Bounding an observable with 2-RDM conditions: two C–C π bonds and one lone pair of the molecule C#CC#CN with its C2–C3–C4 angle at 180°

The molecule C₄H₃N (SMILES C#CC#CN, with its heavy atoms numbered from the left), with its C2–C3–C4 angle set to 180°. Its heavy atoms lie in the xy plane. Bond lengths in Å: C3–C4 1.21. We keep 6 electrons in 5 localized RHF/6-31G orbitals, and freeze the other 28. Filled in the mean field: 1 = sp(N), 2 = πz(C3–C4), 3 = π(C3–C4). Empty: 4 = π*(C3–C4), 5 = πz*(C3–C4).

H = Σ h_pq E_pq + ½ Σ (pq|rs)(E_pq E_rs − δ_qr E_ps), where E_pq = a_p†a_q + b_p†b_q, and a and b annihilate up and down electrons. Our bounds are for this finite model, defined by these rounded integrals, with h_pq = h_qp, (pq|rs) = (qp|rs) = (rs|pq) and all others zero. All energies are in millihartree.
h11 = −2164, h22 = −2269, h33 = −2243, h44 = −1923, h55 = −1902, h13 = −107, h14 = 43, h25 = 94, h34 = 114
(11|11) = 660, (11|22) = 262, (11|33) = 249, (11|44) = 323, (11|55) = 275, (22|22) = 474, (22|33) = 433, (22|44) = 440, (22|55) = 484, (33|33) = 476, (33|44) = 467, (33|55) = 449, (44|44) = 502, (44|55) = 466, (55|55) = 518
(12|12) = 1, (13|13) = 8, (14|14) = 44, (15|15) = 2, (23|23) = 19, (24|24) = 14, (25|25) = 136, (34|34) = 126, (35|35) = 14, (45|45) = 19
(11|13) = 16, (11|14) = 106, (11|25) = −61, (11|34) = −62, (22|13) = 4, (22|14) = −41, (22|25) = −8, (22|34) = −7, (33|13) = −3, (33|14) = −50, (33|25) = 19, (33|34) = 22, (44|13) = 10, (44|14) = −38, (44|25) = −23, (44|34) = −26, (55|13) = 2, (55|14) = −42, (55|25) = 8, (55|34) = 6
(12|15) = −1, (12|24) = −3, (12|35) = −3, (12|45) = 1, (13|14) = −1, (13|25) = −25, (13|34) = −30, (14|25) = −7, (14|34) = −5, (15|23) = −4, (15|24) = 1, (15|45) = −4, (23|24) = −1, (23|35) = 3, (23|45) = 17, (24|35) = 13, (24|45) = −3, (25|34) = 104, (35|45) = 1

We want two-sided bounds on A = n4n5, a charge correlation of π*(C3–C4) and πz*(C3–C4), in the lowest singlet. Which conditions matter for it? The variational 2-RDM (two-electron reduced density matrix) lower bound, or bootstrap, is a semidefinite program. Its unknowns are the one- and two-body moments (expectation values), and it minimizes ⟨H⟩ under conditions that the true state meets. The moments that it finds, the minimizer, need not be those of any state. They can be taken real, and averaged over spin rotations and the changes of orbitals' signs that leave H unchanged. We start with the sum rules ⟨N⟩ = 6, ⟨E_pq N⟩ = 6⟨E_pq⟩ and ⟨S²⟩ = 0, and with ⟨O†O⟩ ≥ 0 for every O that removes two electrons (the P condition), adds two (Q) or moves one (G). To bound A, we minimize ⟨A⟩ or ⟨−A⟩ instead, with the ceiling ⟨H⟩ ≤ −8080.92, which is just above the energy of CI in the configurations 22200, 21111, 20202, 22020, 20022, 22110, 02220, 21201, 11211, 12120, 22002 and 20220. We build several such CI states with the help of the exact eigenvector, and pick one with a small error. At each step we try further conditions, going on to larger ones, up to a limit, if none gains much. We shortlist them by their results, and from that list keep the cheapest that narrows the range at least half as much as the best. Tables also give the gain in the energy bound.

For orbital 1, say, α1 = a1†a1, β1 = b1†b1, α1′ = 1 − α1, n1 = E11, m1 = 2 − n1, S1 is its spin, and z1 and s1 project on zero and single occupation. A configuration lists the number of electrons in each orbital. We compare with a trial state, here the lowest singlet eigenvector, at −8081.215. Its main configurations, with their weights rounded down, are 22200 95.2%, 21111 1.8%, 20202 1.3%, 22020 1.1%, 20022 0.08%, 22110 0.08%. Numbers are computed in floating point unless they are called proved. Proved bounds are rounded outwards. Unproved energies and gains can be off by 1 in their last digit, as we round them so that they add up. Working uses the printed numbers, an expectation value given without working uses the unrounded moments, and a 0 may be a small number rounded.

The trial state has ⟨A⟩ = 0.0225. Adding λA to H, made Hermitian, would change its energy by λ⟨A⟩ − ½χλ² to second order, with χ = 0.0544 per hartree. So actual states with a small extra energy g can shift ⟨A⟩ by about √(2χg). P, Q and G bound the energy by −8082.865, which is g = 1.945 below the ceiling, and that suggests a range of ±0.0145. Diagonalizing H + λA for all λ shows that actual singlet states within that g shift it by −0.0119 and +0.0176 at most.

Step 1. The range is 0.0116 to 0.0572, a width of 0.0456. We always look at the end that is further from the trial state's value. Here that is the upper end, the minimizer of ⟨−A⟩. We show a few of the moments, rounded, in units of 10⁻⁴. We mostly pick ones that differ a lot from the trial state's, or that A or a test below depends on.
moment | meaning | trial state | minimizer
m2 | holes in πz(C3–C4) | 488 | 654
z2 | πz(C3–C4) empty | 148 | 274
m2n5 | holes in πz(C3–C4) times electrons in πz*(C3–C4) | 774 | 1172
m3n4 | holes in π(C3–C4) times electrons in π*(C3–C4) | 708 | 1116
n4n5 | electrons in π*(C3–C4) times electrons in πz*(C3–C4) | 225 | 572
S2·S4 | spin correlation of πz(C3–C4) and π*(C3–C4) | 36 | 81
E52² | a pair from πz(C3–C4) to πz*(C3–C4) | −2350 | −2923
Against the trial state, the minimizer changes the terms of H that move no electrons by +16.23. Among the others, it saves most on moving a pair from πz(C3–C4) to πz*(C3–C4) (−7.80), then a pair from π(C3–C4) to π*(C3–C4) (−7.60).
With K = n4 + n5 electrons excited, ⟨K(K − 1)⟩/⟨K⟩ would be 1 for double excitations alone. It is 1.06 in the trial state and 1.61 in the minimizer, whose excitations come in larger bunches.

To find the numbered tests, we scan thousands of simple inequalities at the minimizer, and pick a few that it breaks, favouring short ones with a large estimated gain.

Erdahl's T1 condition is ⟨O†O + OO†⟩ ≥ 0 for any sum O of products of three annihilators. The three-body terms cancel.
(1) This tests the amplitude for moving two electrons from π(C3–C4) and π*(C3–C4) to πz(C3–C4) and πz*(C3–C4) with the T1 operators u = a2b2a5, v = a2a3b4 and w = b2a3a4, writing (u,v) for ⟨u†v + vu†⟩.
(u,u) = ⟨α2β2α5 + α2′β2′α5′⟩ = ⟨α5 + α2′β2′ − α2′α5 − β2′α5⟩ = 332 + 274 − 327 − 259 = 20
(v,v) = ⟨α2α3β4 + α2′α3′β4′⟩ = ⟨β4 + α2′α3′ − α2′β4 − α3′β4⟩ = 326 + 95 − 159 − 246 = 16
(w,w) = ⟨β2α3α4 + β2′α3′α4′⟩ = ⟨α4 + β2′α3′ − β2′α4 − α3′α4⟩ = 326 + 134 − 159 − 312 = −11, which is already impossible
(u,v) = ⟨−a5†b2†b4a3⟩ = 51
(u,w) = ⟨−a2†a5†a4a3⟩ = 0
(v,w) = ⟨−a2†b4†b2a4⟩ = 54
For O = u − v + w, (O,O) = 20 + 16 + (−11) − 2(51) + 2(0) − 2(54) = −185, which is impossible. The trial state gives 26.1.

(2) W = S2·S5 − S2·S4 vanishes unless πz(C3–C4) has an unpaired electron. If only orbital 5 has one too, W ≥ −¾, and if only 4 has, W ≥ −¼. If both have, W is 0 in the quartet and ±½√3 in the doublets. So, rounding down, W ≥ −⅞ s2.
⟨⅞ s2 + S2·S5 − S2·S4⟩ = ⅞(106) + (−102) − 81 ≈ −90, which is impossible. The trial state gives 2.6.

(3) X = α5 + β5 − α2′ takes integer values, so X(X − 1) ≥ 0.
⟨½X(X − 1)⟩ = ⟨α2′ − α2′α5 − α2′β5 + α5β5⟩ = 327 − 327 − 259 + 244 = −15, which is impossible. The trial state gives 5.2.

T2 is like T1, but for products of a creator followed by two annihilators. Three sets in braces give the orbitals for each of O's three factors. Doublet or quartet limits O to that spin. We can ask that a few orbitals have a positive reduced density matrix, with only the electron numbers and spins that the other orbitals can complete. Its higher moments are new unknowns, shared with any other condition on those orbitals. A triangle inequality says that the probabilities of an occupation pattern on three spin orbitals and of its opposite have a nonnegative sum. The Brillouin conditions are ⟨[H, E_pq]⟩ = 0, which holds in any eigenstate.
A condition's cost is its number of Lagrange multipliers: one for an equation or inequality, and r(r + 1)/2 for each spin block with r rows, which makes 1000 for P, Q and G.
To search for good orbitals for a type of condition, we estimate the gains of many choices for the end that we look at, solve with up to three of the most promising, and list the best for that end. Other candidates may just take the orbitals of a numbered test. In all we solve with 14 conditions, and list 10.
condition | cost | energy gain | least ⟨A⟩ | greatest ⟨A⟩ | width
(2) alone | 1 | 0.002 | 0.0116 | 0.0549 | 0.0433
(1) with any coefficients | 6 | 0.016 | 0.0116 | 0.0495 | 0.0379
Brillouin conditions | 10 | 0.000 | 0.0116 | 0.0572 | 0.0456
(3) for every choice of orbitals | 20 | 0.001 | 0.0116 | 0.0560 | 0.0444
quartet T1 | 55 | 0.000 | 0.0116 | 0.0572 | 0.0456
quartet T2 on {2,3,4,5}†{2,5}{3,5} | 78 | 0.273 | 0.0118 | 0.0411 | 0.0293
density matrix of {2,4,5} | 91 | 0.182 | 0.0118 | 0.0449 | 0.0331
(1) for every choice of orbitals | 120 | 0.005 | 0.0116 | 0.0480 | 0.0364
doublet T2 on {4,5}†{2,3}{4,5} | 136 | 0.187 | 0.0117 | 0.0434 | 0.0317
all triangle inequalities | 240 | 0.003 | 0.0116 | 0.0552 | 0.0436
The Brillouin conditions close 0% of the energy gap, and 0% of the range. We keep quartet T2 on {2,3,4,5}†{2,5}{3,5}.

Step 2. We look at the upper end, the minimizer of ⟨−A⟩.
moment | meaning | trial state | minimizer
n4n5 | electrons in π*(C3–C4) times electrons in πz*(C3–C4) | 225 | 411
S2·S4 | spin correlation of πz(C3–C4) and π*(C3–C4) | 36 | 74
S2·S5 | spin correlation of πz(C3–C4) and πz*(C3–C4) | −129 | −193
S3·S4 | spin correlation of π(C3–C4) and π*(C3–C4) | −130 | −196
E52E43 | electrons from πz(C3–C4) to πz*(C3–C4) and from π(C3–C4) to π*(C3–C4) | −2613 | −3236

(4) W = 3 S3·S4 − 5 S2·S4 vanishes unless π*(C3–C4) has an unpaired electron. If only orbital 3 has one too, W ≥ −9/4, and if only 2 has, W ≥ −5/4. If both have, W is −½ in the quartet and −3 or 4 in the doublets. So W ≥ −3 s4.
⟨3 s4 + 3 S3·S4 − 5 S2·S4⟩ = 3(297) + 3(−196) − 5(74) = −67, which is impossible. The trial state gives 17.3.

Braces limit O to some orbitals.
We solve with 19 conditions, and list 10. From a long list like this one we also drop some at random, but never the best of all for that end.
condition | cost | energy gain | least ⟨A⟩ | greatest ⟨A⟩ | width
Brillouin conditions | 10 | 0.011 | 0.0118 | 0.0410 | 0.0292
(4) for every choice of orbitals | 60 | 0.000 | 0.0118 | 0.0407 | 0.0289
density matrix of {2,3,4} | 91 | 0.024 | 0.0118 | 0.0405 | 0.0287
density matrix of {2,4,5} | 91 | 0.038 | 0.0118 | 0.0399 | 0.0281
density matrices of {2,3,4} and {2,4,5} | 182 | 0.047 | 0.0118 | 0.0394 | 0.0276
T1 on {1,3,4,5} | 220 | 0.016 | 0.0118 | 0.0402 | 0.0284
all triangle inequalities | 240 | 0.000 | 0.0118 | 0.0411 | 0.0293
density matrices of {2,3,4}, {2,4,5} and {3,4,5} | 273 | 0.048 | 0.0118 | 0.0390 | 0.0272
density matrix of {2,3,4,5} | 475 | 0.946 | 0.0152 | 0.0332 | 0.0180
T2 on {1,3,4,5}†{2,4,5}{2,4,5} | 744 | 0.087 | 0.0122 | 0.0394 | 0.0272
We keep the density matrix of {2,3,4,5}.

Step 3. We look at the upper end, the minimizer of ⟨−A⟩.
moment | meaning | trial state | minimizer
n4n5 | electrons in π*(C3–C4) times electrons in πz*(C3–C4) | 225 | 332
S2·S5 | spin correlation of πz(C3–C4) and πz*(C3–C4) | −129 | −171
S3·S4 | spin correlation of π(C3–C4) and π*(C3–C4) | −130 | −173
E41E52 | electrons from sp(N) to π*(C3–C4) and from πz(C3–C4) to πz*(C3–C4) | 333 | 597
E52E43 | electrons from πz(C3–C4) to πz*(C3–C4) and from π(C3–C4) to π*(C3–C4) | −2613 | −3054

T2′ extends T2 by letting each of its two squares add its own single annihilators, on any of the same orbitals, to O. The stability condition is ⟨[O†, [H, O]]⟩ ≥ 0 for every combination O of the E_pq, which keeps N and S and so can't lower the energy.
We solve with 16 conditions, and list 9.
condition | cost | energy gain | least ⟨A⟩ | greatest ⟨A⟩ | width
Brillouin conditions | 10 | 0.074 | 0.0155 | 0.0327 | 0.0172
quartet T1 | 55 | 0.000 | 0.0152 | 0.0332 | 0.0180
quartet T2 on {1,2,3,5} | 300 | 0.015 | 0.0152 | 0.0331 | 0.0179
stability condition | 325 | 0.000 | 0.0152 | 0.0332 | 0.0180
T1 on {2,5}{1,2,3,5}{1,2,4,5} | 451 | 0.021 | 0.0153 | 0.0331 | 0.0178
density matrix of {1,3,4,5} | 475 | 0.206 | 0.0158 | 0.0308 | 0.0150
T2′ on {1,3,4}†{1,3}{2,5} | 673 | 0.019 | 0.0153 | 0.0329 | 0.0176
T2 on {1,3,4}†{2,5}{1,3,4} | 837 | 0.031 | 0.0153 | 0.0328 | 0.0175
all of T1 | 875 | 0.038 | 0.0153 | 0.0329 | 0.0176
We keep the density matrix of {1,3,4,5}.

For comparison, we add whole conditions to P, Q and G in place of ours.
condition | cost | energy gap | width | width with the Brillouin conditions too
all of T1 | 875 | 1.162 | 0.0250 | 0.0250
all of T2′ | 10455 | 0.384 | 0.0202 | 0.0201

For the conditions that we kept, the Lagrange multipliers write A and −A as constants plus terms with nonnegative expectation values (sum-of-squares certificates, too long to print). Rounding them and the trial state, checking in exact arithmetic and rounding the result outwards proves 0.0158 ≤ ⟨A⟩ ≤ 0.0308.